Power iteration with two-sided bounds for hard-core bosons on a graph of six sites and ten bonds

The bonds ⟨ij⟩ are 1–2, 1–3, 1–4, 2–3, 2–4, 3–5, 3–6, 4–5, 4–6, 5–6. N bosons, at most one to a site, have H = Σ [V nᵢnⱼ − t(bᵢ†bⱼ + bⱼ†bᵢ)]. Enclose the lowest eigenvalue E₀ for
  (a) N = 4; t = 1; V = −2
  (b) N = 4; t = 3; V = −4
  (c) N = 4; t = 1; V = 1
  (d) N = 4; t = 3; V = 4

Bounds are rounded outwards (lower ones down, upper ones up). Percentages come from the rounded numbers as printed.

(a) No off-diagonal element is positive, so by Perron–Frobenius some ground state is nonnegative and has every symmetry. Up to the site permutations (1 5 2 6), (1 2) and (3 4), the amplitudes (with their weights) are ψ₁ on 111100 (2), ψ₂ on 111010 (8), ψ₃ on 110011 (1), ψ₄ on 101110 (4). The weight w counts the configurations that share an amplitude. H is symmetric for the squared norm Σ wψ², and ⟨H⟩ = Σ wψ(Hψ)/Σ wψ². On the amplitudes, H acts as
  (Hψ)₁ = −10ψ₁ − 4ψ₂
  (Hψ)₂ = −ψ₁ − 9ψ₂ − ψ₃ − 2ψ₄
  (Hψ)₃ = −8ψ₂ − 4ψ₃
  (Hψ)₄ = −4ψ₂ − 10ψ₄

For any positive ψ, E₀ lies between the least and the greatest ratio Hψ/ψ (Collatz–Wielandt), taken entry by entry. A well-chosen constant minus H amplifies the ground state. Apply −5 − H repeatedly, removing common factors. Each row gives valid bounds, rounded outwards, with the first entry that sets each, and the best are kept:
ψ | Hψ | least ratio | greatest ratio
(1, 1, 1, 1) | (−14, −13, −12, −14) | −14.0000 (ψ₁) | −12.0000 (ψ₃)
(9, 8, 7, 9) | (−122, −106, −92, −122) | −13.5556 (ψ₁) | −13.1428 (ψ₃)
(77, 66, 57, 77) | (−1034, −882, −756, −1034) | −13.4286 (ψ₁) | −13.2631 (ψ₃)
(649, 552, 471, 649) | (−8698, −7386, −6300, −8698) | −13.4022 (ψ₁) | −13.3757 (ψ₃)
The last ψ has ⟨H⟩ = −69453888/5186679 ≤ −13.3908.

Hence −13.4022 ≤ E₀ ≤ −13.3908, a gap of 0.34% of the trial energy's depth below the best unsymmetrized configuration (at −10). Numerically (uncertified) E₀ ≈ −13.39084, so the lower bound has over 99% of the slack.

(b) Now
  (Hψ)₁ = −20ψ₁ − 12ψ₂
  (Hψ)₂ = −3ψ₁ − 19ψ₂ − 3ψ₃ − 6ψ₄
  (Hψ)₃ = −24ψ₂ − 8ψ₃
  (Hψ)₄ = −12ψ₂ − 22ψ₄

Apply −11 − H repeatedly:
ψ | Hψ | least ratio | greatest ratio
(1, 1, 1, 1) | (−32, −31, −32, −34) | −34.0000 (ψ₄) | −31.0000 (ψ₂)
(21, 20, 21, 23) | (−660, −644, −648, −746) | −32.4348 (ψ₄) | −30.8571 (ψ₃)
(429, 424, 417, 493) | (−13668, −13552, −13512, −15934) | −32.4029 (ψ₃) | −31.8601 (ψ₁)
The last ψ has ⟨H⟩ = −94751880/2952375 ≤ −32.0934.

Hence −32.4029 ≤ E₀ ≤ −32.0934, a gap of 2.6% of the trial energy's depth below the best unsymmetrized configuration (at −20). Numerically E₀ ≈ −32.0959, so the lower bound has over 99% of the slack.

(c) Now
  (Hψ)₁ = 5ψ₁ − 4ψ₂
  (Hψ)₂ = −ψ₁ + 3ψ₂ − ψ₃ − 2ψ₄
  (Hψ)₃ = −8ψ₂ + 2ψ₃
  (Hψ)₄ = −4ψ₂ + 2ψ₄

Apply 4 − H repeatedly:
ψ | Hψ | least ratio | greatest ratio
(1, 1, 1, 1) | (1, −1, −6, −2) | −6.0000 (ψ₃) | 1.0000 (ψ₁)
(3, 5, 10, 6) | (−5, −10, −20, −8) | −2.0000 (ψ₂) | −1.3333 (ψ₄)
(17, 30, 60, 32) | (−35, −51, −120, −56) | −2.0589 (ψ₁) | −1.7000 (ψ₂)
(103, 171, 360, 184) | (−169, −318, −648, −316) | −1.8597 (ψ₂) | −1.6407 (ψ₁)
The last ψ has ⟨H⟩ = −935694/520170 ≤ −1.7988.

Hence −1.8597 ≤ E₀ ≤ −1.7988, a gap of 1.6% of the trial energy's depth below the best unsymmetrized configuration (at 2). Numerically E₀ ≈ −1.7994, so the lower bound has over 99% of the slack.

(d) Now
  (Hψ)₁ = 20ψ₁ − 12ψ₂
  (Hψ)₂ = −3ψ₁ + 13ψ₂ − 3ψ₃ − 6ψ₄
  (Hψ)₃ = −24ψ₂ + 8ψ₃
  (Hψ)₄ = −12ψ₂ + 10ψ₄

Apply 15 − H repeatedly:
ψ | Hψ | least ratio | greatest ratio
(1, 1, 1, 1) | (8, 1, −16, −2) | −16.0000 (ψ₃) | 8.0000 (ψ₁)
(7, 14, 31, 17) | (−28, −34, −88, 2) | −4.0000 (ψ₁) | 0.1177 (ψ₄)
(133, 244, 553, 253) | (−268, −404, −1432, −398) | −2.5896 (ψ₃) | −1.5731 (ψ₄)
The last ψ has ⟨H⟩ = −2054568/1073511 ≤ −1.9138.

Hence −2.5896 ≤ E₀ ≤ −1.9138, a gap of 6.8% of the trial energy's depth below the best unsymmetrized configuration (at 8). Numerically E₀ ≈ −1.9289, so the lower bound has 98% of the slack.